Bounds on the width of the lowest band of a planar rotor in the potential −6 cos φ + 6 cos 2φ

A planar rotor has H = (n − g)² + V in units of its rotational constant, with V = −6 cos φ + 6 cos 2φ and n = −i d/dφ on functions of period 2π. A flux of g quanta threads its ring. V has local minima of −6.75 at φ ≈ ±1.32; a local maximum of 0 at φ = 0; a local maximum of 12.0 at φ = π. Bound the width of the lowest band, Δ, which is the ground energy at g = ½ minus that at g = 0.

Bounds, including derived ones, are rounded outwards (lower ones down, upper ones up). The relative width of Δ's interval comes from the printed numbers.

Gauging g away makes ψ periodic at g = 0 and antiperiodic at g = ½. Let E₀ be the lowest periodic level, and E₊ and E₋ the lowest even and odd antiperiodic ones, so that Δ = min(E₊, E₋) − E₀. In z = cos φ, V = 12z² − 6z − 6. Each of these states has the sign of a known function G, so μₜ = ∫zᵗ Gψ dφ are moments of a positive measure (Handy and Bessis). Write (H − E)Gh = GR, with primes for d/dz. Then ∫GRψ = 0 for h = zᵗ is their recursion, and their Hankel minors are nonnegative.
For E₀, with G = 1 and μ₀ = 1:
  R = (z² − 1)h″ + zh′ + (12z² − 6z − 6 − E)h
  12μₜ₊₂ − 6μₜ₊₁ + [(t² − 6) − E]μₜ − t(t − 1)μₜ₋₂ = 0
  μ₂ = (6 + E + 6μ₁)/12
  μ₃ = (6 + E + 16μ₁ + 2Eμ₁)/24
  μ₄ = (54 + 11E + E² + 60μ₁ + 12Eμ₁)/144
  μ₂ − μ₁² = (6 + E + 6μ₁ − 12μ₁²)/12 ≥ 0
For E₊, with G = cos(φ/2) and μ₀ = 1:
  R = (z² − 1)h″ + (2z − 1)h′ + (12z² − 6z − 5.75 − E)h
  12μₜ₊₂ − 6μₜ₊₁ + [0.25(4t² + 4t − 23) − E]μₜ − tμₜ₋₁ − t(t − 1)μₜ₋₂ = 0
  μ₂ = (23 + 4E + 24μ₁)/48
  μ₃ = (31 + 4E + 54μ₁ + 8Eμ₁)/96
  μ₄ = (733 + 136E + 16E² + 1008μ₁ + 192Eμ₁)/2304
  μ₂ − μ₁² = (23 + 4E + 24μ₁ − 48μ₁²)/48 ≥ 0
For E₋, with G = sin(φ/2) and μ₀ = 1:
  R = (z² − 1)h″ + (2z + 1)h′ + (12z² − 6z − 5.75 − E)h
  12μₜ₊₂ − 6μₜ₊₁ + [0.25(4t² + 4t − 23) − E]μₜ + tμₜ₋₁ − t(t − 1)μₜ₋₂ = 0
  μ₂ = (23 + 4E + 24μ₁)/48
  μ₃ = (15 + 4E + 54μ₁ + 8Eμ₁)/96
  μ₄ = (541 + 136E + 16E² + 240μ₁ + 192Eμ₁)/2304
  μ₂ − μ₁² = (23 + 4E + 24μ₁ − 48μ₁²)/48 ≥ 0

An h with R > 0 contradicts this, and so excludes E. For G = 1 and E = −3.78,
  h = z⁶ − 7z⁵ − 7z⁴ + 22z³ + 20.9z² − 19.1z − 19.1
  h′ = 6z⁵ − 35z⁴ − 28z³ + 66z² + 41.8z − 19.1
  h″ = 30z⁴ − 140z³ − 84z² + 132z + 41.8
  R = 12z⁸ − 90z⁷ − 8.22z⁶ + 146.54z⁵ − 7.66z⁴ − 65.44z³ + 6.602z² + 5.902z + 0.602
R is positive for −1 < z < 1, with minimum 0.071 at z ≈ −0.150. Here h < 0, so the local energy E + R/h is below E, and E₀ < −3.78.
For G = cos(φ/2) and E = −4,
  h = z⁴ − 0.9z³ − 2z² + 0.7z + 1.75
  h′ = 4z³ − 2.7z² − 4z + 0.7
  h″ = 12z² − 5.4z − 4
  R = 12z⁶ − 16.8z⁵ − 0.35z⁴ + 7.175z³ − z² − 0.925z + 0.2375
R is positive for −1 < z < 1, with minimum 0.023 at z ≈ 0.836. As h > 0 too, the local energy E + R/h exceeds E, and E₊ > −4 (Barta).
The table has the best bounds found as more moments are used, each with an exactly checked h. Diagonalization guides the search for E.

moments up to | E₀ | E₊ | E₋ | Δ | seconds
z⁴ | [−5.4, 0.1] | [−4.9, −2.7] | [−5.4, 1.7] | ≤ 2.7 | 0.08
z⁶ | [−4.23, −3.2] | [−3.96, −3.64] | [−4.01, −3.19] | ≤ 0.59 | 0.07
z⁸ | [−3.92, −3.80] | [−3.874, −3.842] | [−3.625, −3.566] | ≤ 0.078 | 0.08
z¹⁰ | [−3.8582, −3.8519] | [−3.8550, −3.8530] | [−3.6003, −3.5979] | ≤ 0.0052 | 0.1
z¹² | [−3.85525, −3.85503] | [−3.854206, −3.854137] | [−3.599014, −3.598953] | [0.000824, 0.001113] | 0.1
z¹⁶ | [−3.855137240, −3.855137159] | [−3.854167710, −3.854167682] | [−3.598986782, −3.598986769] | [0.000969449, 0.000969558] | 0.2

The last interval for Δ has a width of 1.1×10⁻⁴ times its midpoint. At g = ½ the ground state is even about φ = 0 in this gauge, and the first excitation energy lies in [0.255180900, 0.255180941].

The same method gives Δ as the moment of inertia is scaled, with V and the unit of energy kept.

factor | Δ
0.5 | [0.0157626, 0.0157671]
1 | [0.000969449, 0.000969558]
2 | [0.00001655185, 0.00001655284]
3 | [0.0000006822, 0.0000006906]